Eight impenetrable particles of unequal masses

Point particles of masses 4, 1, 4, 6, 6, 6, 6 and 4 keep that order in a hard box of length 1. H = −Σ(1/mᵢ)∂ᵢ², and ψ vanishes at every contact, so this is a billiard in an 8-simplex. Bound its ground energy E, in units of π².

Bounds are rounded outwards (lower ones down, upper ones up). Percentages come from the printed bounds.

Equal masses m are free fermions with E = 204/m, and adding mass lowers E, so 34 ≤ E ≤ 204.

Let s₀, …, s₈ be the gaps. Their product φ is positive, and its local energy Hφ/φ, whose minimum is a lower bound (Barta), is 1/(2s₀s₁) + 2/(s₁s₂) + 1/(2s₂s₃) + 1/(3s₃s₄) + 1/(3s₄s₅) + 1/(3s₅s₆) + 1/(3s₆s₇) + 1/(2s₇s₈). Apply AM–GM with the weights (5, 8, 4, 4, 4, 4, 3, 6)/38. The resulting monomial is least at s = (5, 13, 12, 8, 8, 8, 7, 9, 6)/76, so π²E ≥ 8×38³/(5⁵·6⁶·7⁷·8³²·9⁹·12¹²·13¹³·16⁴·18³·20⁵·24¹⁸)^(1/38), or E ≥ 32.99.

Dropping the kinetic energy of every (k + 1)-th particle turns it into a wall that may stand anywhere. A block between walls costs e/length², and by Hölder the blocks together cost at least (Σ∛e)³. Unequal blocks are triangles and tetrahedra, certified by finite elements. Their e and all cube roots are rounded down.

k | frozen particles | blocks' masses and e | cost
1 | 1, 3, 5, 7 | (1) 1; (6) 1/6; (6) 1/6; (4) 1/4 | (1 + 0.550 + 0.550 + 0.629)³ ≥ 20.32
1 | 2, 4, 6, 8 | (4) 1/4; (4) 1/4; (6) 1/6; (6) 1/6 | (0.629 + 0.629 + 0.550 + 0.550)³ ≥ 13.11
2 | 1, 4, 7 | (1, 4) 2.812; (6, 6) 5/6; (4) 1/4 | (1.411 + 0.941 + 0.629)³ ≥ 26.49
2 | 2, 5, 8 | (4) 1/4; (4, 6) 1.031; (6, 6) 5/6 | (0.629 + 1.010 + 0.941)³ ≥ 17.17
2 | 3, 6 | (4, 1) 2.812; (6, 6) 5/6; (6, 4) 1.031 | (1.411 + 0.941 + 1.010)³ ≥ 38.00
3 | 1, 5 | (1, 4, 6) 5.678; (6, 6, 4) 2.713 | (1.784 + 1.394)³ ≥ 32.09
3 | 2, 6 | (4) 1/4; (4, 6, 6) 2.713; (6, 4) 1.031 | (0.629 + 1.394 + 1.010)³ ≥ 27.90
3 | 3, 7 | (4, 1) 2.812; (6, 6, 6) 7/3; (4) 1/4 | (1.411 + 1.326 + 0.629)³ ≥ 38.13
3 | 4, 8 | (4, 1, 4) 6.027; (6, 6, 6) 7/3 | (1.819 + 1.326)³ ≥ 31.10

Each particle moves in k of its k + 1 rows, so E ≥ 20.32 + 13.11 ≥ 33.43, E ≥ (26.49 + 17.17 + 38.00)/2 ≥ 40.83 and E ≥ (32.09 + 27.90 + 38.13 + 31.10)/3 ≥ 43.07. From above, try Πsᵃ, with a power a for each gap.

gap | adjacent Σ1/m | a | Σ(1/m)/(2a − 1) | mean s
s₀ | 1/4 | 5/4 | 1/6 | 3.5/35.5 = 0.099
s₁ | 1/4 + 1 = 5/4 | 2 | 5/12 | 5/35.5 = 0.141
s₂ | 1 + 1/4 = 5/4 | 2 | 5/12 | 5/35.5 = 0.141
s₃ | 1/4 + 1/6 = 5/12 | 3/2 | 5/24 | 4/35.5 = 0.113
s₄ | 1/6 + 1/6 = 1/3 | 5/4 | 2/9 | 3.5/35.5 = 0.099
s₅ | 1/6 + 1/6 = 1/3 | 5/4 | 2/9 | 3.5/35.5 = 0.099
s₆ | 1/6 + 1/6 = 1/3 | 5/4 | 2/9 | 3.5/35.5 = 0.099
s₇ | 1/6 + 1/4 = 5/12 | 3/2 | 5/24 | 4/35.5 = 0.113
s₈ | 1/4 | 5/4 | 1/6 | 3.5/35.5 = 0.099

With Σ(2a + 1) = 35.5 and the fourth column's sum, Dirichlet's integral gives π²E ≤ 34.5×33.5×(9/4)/4. A polynomial factor improves on it:

degree | terms | E ≤ | excess over 43.07 | time
0 | 1 | 65.87 | 53% | 7 ms
1 | 9 | 64.48 | 50% | 7 ms
2 | 45 | 59.56 | 38% | 10 ms
3 | 165 | 58.24 | 35% | 70 ms

So 43.07 ≤ E ≤ 58.24, where the lower bound is that of k = 3. The last trial state has the mean gaps (0.092, 0.154, 0.154, 0.109, 0.099, 0.099, 0.098, 0.106, 0.089).